Particular solutions in a notched heptagon

The vertices are A(0, 0), B(3, 0), C(1, 2), D(5, 2), E(7, 6), F(1, 6) and G(0, 4), anticlockwise. Enclose the lowest eigenvalues of the continuum −∇² with hard walls.

Bounds are rounded outwards (lower ones down, upper ones up), and the relative error ε is rounded up.

In polar coordinates about a corner, with θ = 0 on the next side and continuous across the polygon, write [ν] = J_ν(0.957r) sin νθ. If ν is a multiple of 180°/angle, this vanishes on both adjacent sides. The sum u of the terms below solves −∇²u = 0.957²u exactly, and is fitted to be small on the walls. Every fit starts from an accurate finite-element estimate of the level.

corner | angle | terms | r, θ at (3, 4) | value there
A | 90° | −2.3[2] + 3.09[4] | 5.000, 53.1° | −0.894
B | 45° | 2.27[4] | 4.000, −45.0° | 0
C | 315° | 0.12[4/7] + 0.66[8/7] + 1.86[12/7] + 0.6[16/7] − 2.84[20/7] + 0.62[24/7] | 2.828, 45.0° | 0.833
D | 116.57° | 0.58[1.544] − 1.23[3.088] | 2.828, 71.6° | 0.471
E | 63.43° | 0.09[2.838] | 4.472, 26.6° | 0.038
F | 116.57° | 1.36[1.544] − 0.45[3.088] | 2.828, 71.6° | 0.726
G | 153.43° | 0.98[1.173] + 1.33[2.346] + 2.3[3.519] | 3.000, 90.0° | −0.168

side | u at its midpoint, corner by corner | proved bound on its size along the side
AB | −0.173 − 0.612 − 0.019 − 0.410 + 1.225 = 0.011 | 0.027
BC | −0.576 − 0.437 − 0.012 − 0.290 + 1.330 = 0.015 | 0.037
CD | −0.554 + 0.016 + 0.083 + 0.476 = 0.021 | 0.044
DE | 1.056 + 0.460 − 0.715 − 0.001 − 0.791 = 0.009 | 0.041
EF | 0.253 + 0.525 − 0.573 − 0.304 + 0.134 = 0.035 | 0.040
FG | −0.506 − 0.871 + 1.078 + 0.324 − 0.001 = 0.024 | 0.034
GA | 0.317 − 0.273 − 0.026 − 0.017 = 0.001 | 0.021

On the disc of radius 2 about (3, 4), the angular mean of u is 1.006 J₀(0.957r), whose square integrates to 1.006²π×2²(J₀² + J₁²), with J₀ = 0.274 and J₁ = 0.581 at the rim. So ‖u‖ ≥ 2.29. Then ε = (wall maximum)√area/‖u‖ ≤ 0.044√27/2.29 ≤ 0.10, and Moler–Payne puts a level between 0.957²/(1 ± ε), in [0.83, 1.02]. It is λ₁, since finite elements prove λ₂ ≥ 1.80. Longer sums, with the wavenumber refitted, give:

terms | relative error ε | lower | upper | time
24 | 0.044 | 0.886 | 0.968 | 0.3 s
32 | 0.0033 | 0.9250 | 0.9312 | 0.4 s
40 | 0.00092 | 0.9272 | 0.9290 | 0.5 s
48 | 0.00053 | 0.92756 | 0.92855 | 0.7 s

With one corner left out and all 40 terms placed at the others, ε is 0.50 without C (ν = 4/7), 0.026 without G (ν = 1.173), 0.015 without D (ν = 1.544), 0.013 without F (ν = 1.544), 0.0015 without A (ν = 2), 0.00099 without B (ν = 4) and 0.00088 without E (ν = 2.838).

Higher levels are enclosed in the same way, and numbered by finite-element bounds on their neighbours.

level | the one before ≤ | the next ≥ | ε, 48 terms | enclosure
2 | 0.929 | 2.78 | 0.0016 | 1.8199 to 1.8259
3 | 1.83 | 3.06 | 0.0015 | 2.8112 to 2.8198
4 | 2.82 | 3.93 | 0.0036 | 3.094 to 3.117